The lowest energy per electron in the attractive Hubbard model on the zigzag ladder

Spin-½ electrons move on an infinite one-dimensional lattice. The bonds are of two types:
  α (first neighbours): j–(j+1), with t = 1
  β (second neighbours): j–(j+2), with t = 0.5
Each site has four bonds.

  H = −Σ_bonds t T_ij + Σ_sites U d_i,

with T_ij = Σ_σ (c†_iσ c_jσ + h.c.), n_i = n_i↑ + n_i↓ and d_i = n_i↑ n_i↓. Here U = −4. What is the least x = x_c for which H + xN ≥ 0 at every electron number N? Then −x_c is the infimum of the energy per electron.

Bounds are rounded outwards (lower ones down, upper ones up), and Lanczos's values of Δ up. Percentages come from the printed bounds.

A lower bound on x_c. A pair of energy Δ shows that x_c ≥ −Δ/2. The one-electron band is ε = −2 cos k − cos 2k. Apply c†_i↑ c†_i↓, summed over the cells R with phase exp(ikR) at k = 0, to the empty lattice. Lanczos's recursion from this state has the diagonal elements −4, −2.4, −848/505, ≈−1.2674, ≈−1.3824 and squared couplings 10, 4.04, 53365/10201, ≈5.6093. Numbers marked ≈ are rounded from exact fractions, which the later steps use. Two vectors give Δ = −3.2 − √(0.64 + 10) ≤ −6.4619, and further ones −6.7837, −6.8552 and −6.8748.
A larger basis has every configuration, up to translation, that H reaches in a few steps from a pair within one site. With 49 of them, the lowest Δ is about −6.882 at k = 0, −6.566 at π/6, −5.762 at π/3, −4.899 at π/2, −4.458 at 2π/3, −4.429 at 5π/6 and −4.472 at π. At k = 0 the proved bounds are:
steps | configurations | x_c is at least
1 | 5 | 3.2463
2 | 9 | 3.4068
3 | 13 | 3.4341
4 | 17 | 3.4396
6 | 25 | 3.4411
Going on to 49 configurations adds nothing at this precision.
One electron at k = 0 has energy at most −3.0000, so x_c ≥ 3, which is no better.

An upper bound. Spread the terms of one cell of H + xN over equivalent places in a cluster operator h, or in several (I, II, …). The whole is then a positive sum of symmetric copies of these, so if the empty state is lowest in each, it is an exact ground state. The table has the least x for which this was proved, with each type of term's total shared equally and with the shares optimized. In equal sharing, each of several clusters counts once for every symmetric copy that it has per cell.
row | sites | bonds | equal weights | optimized | excess over 3.4411 | seconds
(a) | 0 1; 0 2 | 1α; 1β | 5.124 | 4.163 | 21% | <0.1
(b) | 0 1 2 | 2α 1β | 3.887 | 3.887 | 13% | <0.1
(c) | 0 1 2 3 | 3α 2β | 3.863 | 3.733 | 8.5% | <0.1
(d) | 0 1 2 3 4 | 4α 3β | 3.856 | 3.636 | 5.7% | 0.1
(e) | 0 1 2 3 4 5 | 5α 4β | 3.834 | 3.577 | 3.9% | 0.3
(f) | 0 1 2 3 4 5 6 | 6α 5β | 3.807 | 3.536 | 2.8% | 1

Row (a), with sites numbered from 1 as listed, has bonds α 12 in I and β 12 in II. At x = 4.17, take
  h on I = −T_12 − 2.667(d_1 + d_2)/2 + 2.779(n_1 + n_2)/2.
  h on II = −0.5 T_12 − 1.333(d_1 + d_2)/2 + 1.391(n_1 + n_2)/2.
With 1, 2, … electrons the lowest levels are all positive: about 0.39, 0.004, 1.84, 2.89 on I; 0.20, 0.004, 0.92, 1.45 on II. So x_c ≤ 4.17. The table's 4.163 has a separate certificate, not shown, with less rounded coefficients.

Row (b) has bonds α 12 23, β 13. At x = 3.89, take
  h = −(T_12 + T_23)/2 − 0.5 T_13 − 2.667(d_1 + d_3)/2 − 1.333 d_2 + 2.593(n_1 + n_3)/2 + 1.297 n_2.
The levels are all positive: about 0.30, 0.003, 1.35, 1.85, 3.32, 3.78. So x_c ≤ 3.89. The table's 3.887 has a separate certificate.

Row (d) has bonds α 12 23 34 45, β 13 24 35. At x = 3.64, take
  h = −0.097(T_12 + T_45)/2 − 0.903(T_23 + T_34)/2 − 0.487(T_13 + T_35)/2 − 0.013 T_24 − 0.452(d_1 + d_5)/2 − 1.137(d_2 + d_4)/2 − 2.411 d_3 + 0.531(n_1 + n_5)/2 + 1.146(n_2 + n_4)/2 + 1.963 n_3.
The levels are all positive: about 0.09, 0.002, 0.21, 0.29, 0.59, 0.71, 1.13, 1.23, 2.77, 3.28. So x_c ≤ 3.64. The table's 3.636 has a separate certificate.

Row (e) has bonds α 12 23 34 45 56, β 13 24 35 46. At x = 3.58, take
  h = −0.078(T_12 + T_56)/2 − 0.492(T_23 + T_45)/2 − 0.43 T_34 − 0.26(T_13 + T_46)/2 − 0.24(T_24 + T_35)/2 − 0.164(d_1 + d_6)/2 − 0.953(d_2 + d_5)/2 − 2.883(d_3 + d_4)/2 + 0.252(n_1 + n_6)/2 + 0.904(n_2 + n_5)/2 + 2.424(n_3 + n_4)/2.
The levels are all positive: about 0.05, 0.001, 0.09, 0.13, 0.30, 0.39, 0.69, 0.78, 1.46, 1.71, 2.86, 3.16. So x_c ≤ 3.58. The table's 3.577 has a separate certificate.

Row (f) is best, and equal weights reach only 3.807. Result: 3.4411 ≤ x_c ≤ 3.536. So no larger complex can lie more than 0.0949 per electron below the best of the trial states. The upper bound comes from row (f), by a separate certificate that is not shown.